Closed-walk bounds for the Kitaev model on the anisotropic honeycomb lattice, K = (3, 2)

Spins 1/2, with their three Pauli matrices Γ, sit on the infinite anisotropic honeycomb lattice. Its 2D cell has two sites (A1, A2), and A2(−1,0) is A2 shifted by (−1,0) cells. Each cell's three bonds form two symmetry classes:
class 1, K₁ = 3: A1–A2, A1–A2(−1,0) (making chains)
class 2, K₂ = 2: A1–A2(0,−1) (making dimers)
A site uses a different Γ for each of its bonds in H = Σ K ΓᵢΓⱼ. Bound the ground-state energy per site, e, without assuming a flux sector.

Bounds are rounded outwards (lower ones down, upper ones up), and any percentage after “over” down. Gaps come from the printed bounds.

Kitaev's mapping turns H into free Majorana fermions with conserved bond signs uᵢⱼ = −uⱼᵢ = ±1. For the best signs, e = −⟨|ε|⟩/2, averaged over the eigenvalues ε of Mᵢⱼ = iKuᵢⱼ. Row sums show |ε| ≤ 8. The moments μₙ = ⟨εⁿ⟩ count closed walks, and odd loops cancel against their reverses. Let w₁, w₂, w₃ be the mean product of iu around these loops, from −1 (π flux) to 1:
w₁: A1–A2–A1(1,0)–A2(1,−1)–A1(1,−1)–A2(0,−1), one hexagon a cell
w₂: A1–A2–A1(1,0)–A2(1,0)–A1(2,0)–A2(2,−1)–A1(2,−1)–A2(1,−1)–A1(1,−1)–A2(0,−1), one decagon a cell
w₃: A1–A2–A1(0,1)–A2(0,1)–A1(1,1)–A2(1,0)–A1(1,0)–A2(1,−1)–A1(1,−1)–A2(0,−1), two decagons a cell
With ΣK² = 22 at A1,
  μ₂ = 22
  μ₄ = 790
  μ₆ = 32788 + 1944w₁
  μ₈ = 1462918 + 228096w₁
  μ₁₀ = 68210332 + 18655920w₁ + 262440w₂ + 233280w₃

Cauchy–Schwarz gives e ≥ −√μ₂/2 ≥ −2.3453. An even polynomial that touches t = |ε| from above at 3 and 7 uses more:
  53361 + 9223t² − 137t⁴ + t⁶ − 42000t = (t − 3)²(t − 7)²(121 + 20t + t²) ≥ 0.
Averaging gives 42000⟨|ε|⟩ ≤ 180825 + 1944w₁, which is at most 182769, at w₁ = 1. So e ≥ −60923/28000 > −2.1759.

For a trial sector, take u = 1 along each bond as listed, but −1 on A1–A2(−1,0), repeated in every cell. Then w₁ = 1, w₂ = 1 and w₃ = 1, and this sector has μ₄ = 790 and μ₆ = 34732. Hölder's inequality gives e ≤ −√(μ₂³/μ₄)/2 ≤ −1.8356, and polynomials under |ε| of degree 8, 12, 16, 20 and 60 give −2.0330, −2.0871, −2.1090, −2.1191 and −2.1312. An uncertified band sum is −2.1319.

Any even polynomial above |ε| on [0, 8] bounds e from below once every loop is given its worst flux. A linear program picks one of each degree, and Sturm's theorem checks it. The last two columns describe the uncertified optimum, and like the gap they use the loop relations.
degree | loop types | e ≥ | with loop relations | relative gap to −2.1312 | touches at t | w₁, w₂, w₃
2 | 0 | −2.3453 | −2.3453 | 10% | 4.7 | –
4 | 0 | −2.2258 | −2.2258 | 4.4% | 3.8, 8.0 | –
6 | 1 | −2.1751 | −2.1751 | 2.1% | 3.1, 6.9 | 1
8 | 1 | −2.1581 | −2.1581 | 1.3% | 2.7, 6.1, 8.0 | 1
10 | 3 | −2.1475 | −2.1475 | 0.76% | 2.4, 5.3, 7.4 | 1, 1, 1
12 | 4 | −2.1441 | −2.1425 | 0.53% | 2.2, 4.7, 7.0, 8.0 | 1, 1, 1
14 | 12 | −2.1420 | −2.1392 | 0.38% | 1.9, 4.3, 6.4, 7.7 | 1, 1, 1
16 | 19 | −2.1420 | −2.1374 | 0.29% | 1.8, 3.9, 5.9, 7.3, 8.0 | 1, 1, 1
18 | 53 | −2.1420 | −2.1361 | 0.23% | 1.7, 3.6, 5.4, 6.9, 7.8 | 1, 1, 1
20 | 102 | −2.1420 | −2.1352 | 0.19% | 1.6, 3.3, 5.0, 6.5, 7.6, 8.0 | 1, 1, 1
The 12704 loop relations at degree 20 are among the linear inequalities that follow when two loops' signs fix that of a third.

The best lower bound is the table's entry for degree 20 with loop relations, from a separate polynomial that isn't printed. So −2.1352 ≤ e ≤ −2.1312. At degree 20 with the loop relations, w₁ ≤ 0.87 would force e ≥ −2.1308, so over 93% of those hexagons have zero flux; and w₂ ≤ 0.81 would force e ≥ −2.1310, so over 90% of those decagons have zero flux; and w₃ ≤ 0.79 would force e ≥ −2.1310, so over 89% of those decagons have zero flux.